Casimir inequalities for a spin-½ Heisenberg strip with four sites, two triangles and two pentagons per cell

Each cell n ∈ ℤ has spins aₙ, bₙ, cₙ and dₙ of length ½ (ħ = 1), and

H = Σₙ [aₙ·bₙ + 2 (aₙ·cₙ + aₙ·dₙ + bₙ·cₙ + bₙ·dₙ) + cₙ·aₙ₊₁ + dₙ·bₙ₊₁].

Bound the ground-state energy per cell, e, in exact rationals by adding angular momenta.

Bounds and percentage ranges are rounded outwards (lower ends down, upper ends up). The gap and percentages come from the printed bounds.

Averaged over n, let x = ⟨aₙ·bₙ⟩, y = ⟨aₙ·cₙ + bₙ·dₙ⟩/2, z = ⟨aₙ·dₙ + bₙ·cₙ⟩/2 and u = ⟨cₙ·aₙ₊₁ + dₙ·bₙ₊₁⟩/2, so that e = x + 4y + 4z + 2u. A block here is two groups of spins, with one coupling inside each and one between them. The pairs in a group of total length A add up to [A(A + 1) − Σs(s + 1)]/2, and groups of lengths A ≥ B have a scalar product in [−B(A + 1), AB]. A block's lowest level, averaged over its images under the lattice's symmetries, is a linear inequality on the means, and a linear program combines these.

Single bonds give x ≥ −3/4, y ≥ −3/4, z ≥ −3/4 and u ≥ −3/4, so e ≥ −3/4 − 3 − 3 − 3/2 = −33/4 = −8.25.

Blocks of three spins:
- (a₁ + b₁ + c₁)² ≥ 3/4 (spin ½ or more) puts its three pairs' sum at or above (3/4 − 3×3/4)/2, so x + y + z ≥ −3/4 (the last optimum had −9/4).
- c₁·(a₁ + b₁) ≥ −½×(1 + 1), so y + z ≥ −1 (was −3/2).
- c₁·(a₁ + a₂) ≥ −½×(1 + 1), so y + u ≥ −1 (was −3/2).
- c₁·(b₁ + a₂) ≥ −½×(1 + 1), so z + u ≥ −1 (was −3/2).
Then e = (x + y + z) + 2(y + z) + (y + u) + (z + u) ≥ −3/4 − 2 − 1 − 1 = −19/4 = −4.75. An optimal point is x = 1/4, y = −1/2, z = −1/2, u = −1/2.

Blocks of four spins:
- c₁·(a₁ + b₁ + a₂) ≥ −½×(3/2 + 1), so y + z + u ≥ −5/4 (was −3/2).
Then e = (x + y + z) + (y + z) + 2(y + z + u) ≥ −3/4 − 1 − 5/2 = −17/4 = −4.25. An optimal point is x = 1/4, y = −3/4, z = −1/4, u = −1/4. Such blocks of five or six gain nothing in x, y, z and u alone.

All two-group blocks of up to six among seven consecutive spins (ordered a₁, b₁, c₁, d₁, a₂, …), with 14 unknowns, stay at −17/4.

From above, take products of blocks in which two groups at full length are coupled to their least total spin. The projection theorem gives the moments, and a bond between blocks has their product. Periods of 1 and 2 cells were searched.
- Single spins, repeated every cell: point a₁, b₁ up and c₁, d₁ down. Then x = 1/4, y = −1/4, z = −1/4 and u = −1/4, so e ≤ −9/4 = −2.25.
- Pairs, repeated every cell: couple a₁ with c₁ to a singlet, so that ⟨a₁·c₁⟩ = −3/4; likewise b₁ with d₁. Then x = 0, y = −3/4, z = 0 and u = 0, so e ≤ −3.
- Up to four spins, repeated every cell: couple a₁ + b₁ (spin 1) with c₁ + d₁ (spin 1) to a singlet, so that, for example, ⟨a₁·c₁⟩ = −1/2. Then x = 1/4, y = −1/2, z = −1/2 and u = 0, so e ≤ −15/4 = −3.75.

Numerically, weighted clusters of 13 spins certify e ≥ −3.872 (0.9 s for the best cluster tried), and a matrix-product state of bond dimension 32 certifies e ≤ −3.858 (1 s). The gap between the rational bounds −17/4 and −15/4 is 0.500, about 13% of |e| ≈ 3.858. By the numerical bounds, the rational lower bound's own error is 75 to 79% of that gap.

The matrix-product state has x = 0.247, y = −0.484, z = −0.484 and u = −0.116 (uncertified). Its excess over −17/4 is the sum of each inequality's slack times its multiplier:

inequality | slack | multiplier | product
x + y + z ≥ −3/4 | 0.029 | 1 | 0.029
y + z ≥ −1 | 0.032 | 1 | 0.032
y + z + u ≥ −5/4 | 0.166 | 2 | 0.332

These products, from the rounded means, add up to 0.393.

With coupling J on the x and u bonds, e = Jx + 4y + 4z + 2Ju. Other blocks then matter too:
- b₂·(d₁ + a₂) ≥ −½×(1 + 1), so x + u ≥ −1.

J | optimal x, y, z, u | e ≥
0 to 4/3 | 1/4, −1/4, −3/4, −1/4 | −4 − (1/4)J
4/3 to 8 | −1/4, −1/4, −1/4, −3/4 | −2 − (7/4)J